Ground state of a quantum graph with three independent loops and four Dirichlet ends

The wires are AD, AG, BC, CF, FG, FI, FK, GH, HK, IJ, HO, IO, JO of length 1; AB, BJ, CE, KO of length 2. On each, the Hamiltonian is −d²/dx². At an end marked O, ψ = 0. At the vertices A to K, ψ is continuous and its outgoing slopes add up to zero. Bound the lowest level λ₁.

Bounds are rounded outwards (lower ones down, upper ones up), and the tabulated energies are rounded up. Gaps come from the printed bounds.

The total length is 21, and cutting AD or CE would isolate a part from O, so rearrangement onto an interval with one free end gives λ₁ ≥ π²/1764 ≥ 0.00559.

The torsion function w solves −w″ = 1. Its vertex values, named after the vertices, obey Σ(own − neighbour's)/ℓ = Σℓ/2, summed over a vertex's wires, of lengths ℓ:

5A − B − 2D − 2G = 4
−A + 4B − 2C − J = 5
−2B + 5C − E − 2F = 4
−2A + 2D = 1
−C + E = 2
−C + 4F − G − I − K = 2
−2A − 2F + 6G − 2H = 3
−2G + 6H − 2K = 3
−2F + 6I − 2J = 3
−B − 2I + 5J = 4
−2F − 2H + 5K = 4

So (A, B, C, D, E, F, G, H, I, J, K) = (6187, 5985, 6122, 6465, 7234, 4591, 4898, 3082, 2718, 2729, 3514)/556.

wire | ℓ | w, with x from the first end | maximum | ∫w | ∫w²
AB | 2 | 6187/556 + 455x/556 − x²/2 | 11.46 at x = 455/556 | 22.56 | 254.5
AD | 1 | 6187/556 + x − x²/2 | 11.63 at D | 11.46 | 131.4
AG | 1 | 6187/556 − 1011x/556 − x²/2 | 11.13 at A | 10.05 | 101.5
BC | 1 | 5985/556 + 415x/556 − x²/2 | 11.04 at x = 415/556 | 10.97 | 120.4
BJ | 2 | 5985/556 − 268x/139 − x²/2 | 10.76 at B | 16.34 | 139.2
CE | 2 | 3061/278 + 2x − x²/2 | 13.011 at E | 24.69 | 305.5
CF | 1 | 3061/278 − 1253x/556 − x²/2 | 11.01 at C | 9.72 | 95.1
FG | 1 | 4591/556 + 585x/556 − x²/2 | 8.809 at G | 8.62 | 74.3
FI | 1 | 4591/556 − 1595x/556 − x²/2 | 8.257 at F | 6.66 | 45.3
FK | 1 | 4591/556 − 799x/556 − x²/2 | 8.257 at F | 7.37 | 54.7
GH | 1 | 2449/278 − 769x/278 − x²/2 | 8.809 at G | 7.26 | 53.6
HK | 1 | 1541/278 + 355x/278 − x²/2 | 6.320 at K | 6.01 | 36.2
IJ | 1 | 1359/278 + 289x/556 − x²/2 | 5.024 at x = 289/556 | 4.98 | 24.8
HO | 1 | 1541/278 − 701x/139 − x²/2 | 5.543 at H | 2.85 | 10.7
IO | 1 | 1359/278 − 610x/139 − x²/2 | 4.888 at I | 2.53 | 8.4
JO | 1 | 2729/556 − 2451x/556 − x²/2 | 4.908 at J | 2.54 | 8.4
KO | 2 | 1757/278 − 1201x/556 − x²/2 | 6.320 at K | 6.99 | 31.1

For a positive function, the least value of −w″/w is a lower bound (Barta), so λ₁ ≥ 1/max w ≥ 0.07685. As a trial state, w gives λ₁ ≤ ∫w/∫w² ≈ 161.6/1495, at most 0.1081.

Grounding one more vertex (ψ = 0 there) gives a lowest level of at most λ₂. The new torsion function peaks at 8.313 for A, 5.514 for B, 6.183 for C, 10.15 for D, 9.224 for E, 6.129 for F, 288/35 for G, 10.45 for H, 10.35 for I, 10.65 for J and 9.948 for K. With B grounded it has A = 3013/649, C = 4561/1298, D = 6675/1298, E = 7157/1298, F = 2614/649, G = 2897/649, H = 4181/1298, I = 3159/1298, J = 1151/649, K = 2401/649 and peaks at E, so Barta gives λ₂ ≥ 0.181.

The energy of w is 161.6/1495 ≈ 0.10809, and its variance is 21/1495 − 0.10809² ≈ 0.002363. Temple's bound is 0.10809 − 0.002363/(0.181 − 0.10809), so λ₁ ≥ 0.0756, no better than Barta's 0.07685. Each further step solves −v″ = w and replaces w by v. The table gives its energy and variance, and Temple's bound both with λ₂ ≥ 0.181 and with λ₂ ≥ 0.39, which an exact count of levels proves.

step | upper | variance | lower, with 0.181 | with 0.39 | smaller gap/upper | time so far
1 | 0.1081 | 0.002363 | 0.0756 | 0.0997 | 7.8% | <1 ms
2 | 0.10581 | 3.2×10⁻⁵ | 0.10538 | 0.10569 | 0.11% | 3 ms
3 | 0.1057478 | 1.04×10⁻⁶ | 0.1057339 | 0.1057441 | 0.0035% | 5 ms
4 | 0.105745294 | 4.8×10⁻⁸ | 0.10574465 | 0.10574512 | 0.00016% | 7 ms